Closed-walk bounds for the Kitaev model on the simplex-decorated hyperoctagon lattice, K = (1, 1)

Spins 1/2, with their three Pauli matrices Γ, sit on the infinite hyperoctagon lattice with every site replaced by a fully connected group of sites, one for each of its bonds. Its 3D cell has twelve sites (A1 to A12), and A11(0,0,1) is A11 shifted by (0,0,1) cells. Each cell's 18 bonds form two symmetry classes:
class 1, K₁ = 1: A1–A9, A1–A11, A2–A3, A2–A4, A3–A4, A5–A7, A5–A8, A6–A10, A6–A12, A7–A8, A9–A11, A10–A12 (making triangles)
class 2, K₂ = 1: A1–A2, A3–A5, A4–A6, A7–A11(0,0,1), A8–A10(−1,0,0), A9–A12(0,1,0) (making dimers)
A site uses a different Γ for each of its bonds in H = Σ K ΓᵢΓⱼ. Bound the ground-state energy per site, e, without assuming a flux sector.

Bounds are rounded outwards (lower ones down, upper ones up). Gaps come from the printed bounds.

Kitaev's mapping turns H into free Majorana fermions with conserved bond signs uᵢⱼ = −uⱼᵢ = ±1. For the best signs, e = −⟨|ε|⟩/2, averaged over the eigenvalues ε of Mᵢⱼ = iKuᵢⱼ. Row sums show |ε| ≤ 3. The moments μₙ = ⟨εⁿ⟩ count closed walks, and odd loops cancel against their reverses. Let w₁ be the mean product of iu around these loops, from −1 (π flux) to 1:
w₁: A1–A2–A4–A6–A10–A8(1,0,0)–A5(1,0,0)–A3(1,0,0)–A2(1,0,0)–A1(1,0,0)–A11(1,0,0)–A7(1,0,−1)–A8(1,0,−1)–A10(0,0,−1)–A6(0,0,−1)–A4(0,0,−1)–A3(0,0,−1)–A5(0,0,−1)–A7(0,0,−1)–A11, six 20-site loops a cell
With ΣK² = 3 at A1,
  μ₂ = 3
  μ₄ = 15
  μ₆ = 85
  μ₈ = 511
  μ₁₀ = 3183
  μ₁₂ = 20305
  μ₁₄ = 131771
  μ₁₆ = 866303
  μ₁₈ = 5753581
  μ₂₀ = 38527615 + 20w₁

Cauchy–Schwarz gives e ≥ −√μ₂/2 ≥ −0.8661. An even polynomial that touches t = |ε| from above at 1 and 5/2 uses more:
  1475 + 2211t² − 272t⁴ + 16t⁶ − 3430t = (t − 1)²(2t − 5)²(59 + 28t + 4t²) ≥ 0.
Averaging gives 3430⟨|ε|⟩ ≤ 5388 for any flux. So e ≥ −1347/1715 > −0.7855.

For a trial sector, take u = 1 along each bond as listed, but −1 on A3–A4, A2(0,0,1)–A4(0,0,1), A5(0,0,1)–A8(0,0,1) and A6(0,0,1)–A12(0,0,1), repeated by (1,1,0), (1,0,1) and (0,1,1). Then w₁ = −1/3, and this sector has μ₄ = 15 and μ₆ = 85. Hölder's inequality gives e ≤ −√(μ₂³/μ₄)/2 ≤ −0.6708, and polynomials under |ε| of degree 8, 12, 16, 20 and 32 give −0.7216, −0.7379, −0.7458, −0.7498 and −0.7551. An uncertified band sum is −0.7583.

Any even polynomial above |ε| on [0, 3] bounds e from below once every loop is given its worst flux. A linear program picks one of each degree, and Sturm's theorem checks it. The last two columns describe the uncertified optimum.
degree | loop types | e ≥ | relative gap to −0.7551 | touches at t | w₁
2 | 0 | −0.8661 | 15% | 1.7 | –
4 | 0 | −0.8204 | 8.6% | 1.4, 3.0 | –
6 | 0 | −0.7845 | 3.9% | 0.9, 2.4 | –
8 | 0 | −0.7778 | 3.0% | 0.8, 2.3, 3.0 | –
10 | 0 | −0.7690 | 1.8% | 0.6, 1.9, 2.6 | –
12 | 0 | −0.7671 | 1.6% | 0.6, 1.8, 2.5, 3.0 | –
14 | 0 | −0.7641 | 1.2% | 0.5, 1.5, 2.2, 2.6 | –
16 | 0 | −0.7633 | 1.1% | 0.5, 1.4, 2.1, 2.6, 3.0 | –
18 | 0 | −0.7618 | 0.89% | 0.4, 1.2, 1.9, 2.4, 2.6 | –
20 | 1 | −0.7614 | 0.83% | 0.4, 1.1, 1.8, 2.3, 2.6, 3.0 | −1

The best lower bound is the table's entry for degree 20, from a separate polynomial that isn't printed. So −0.7614 ≤ e ≤ −0.7551. The 0.0063 between the bounds is too wide for this energy argument to fix the sign of w₁.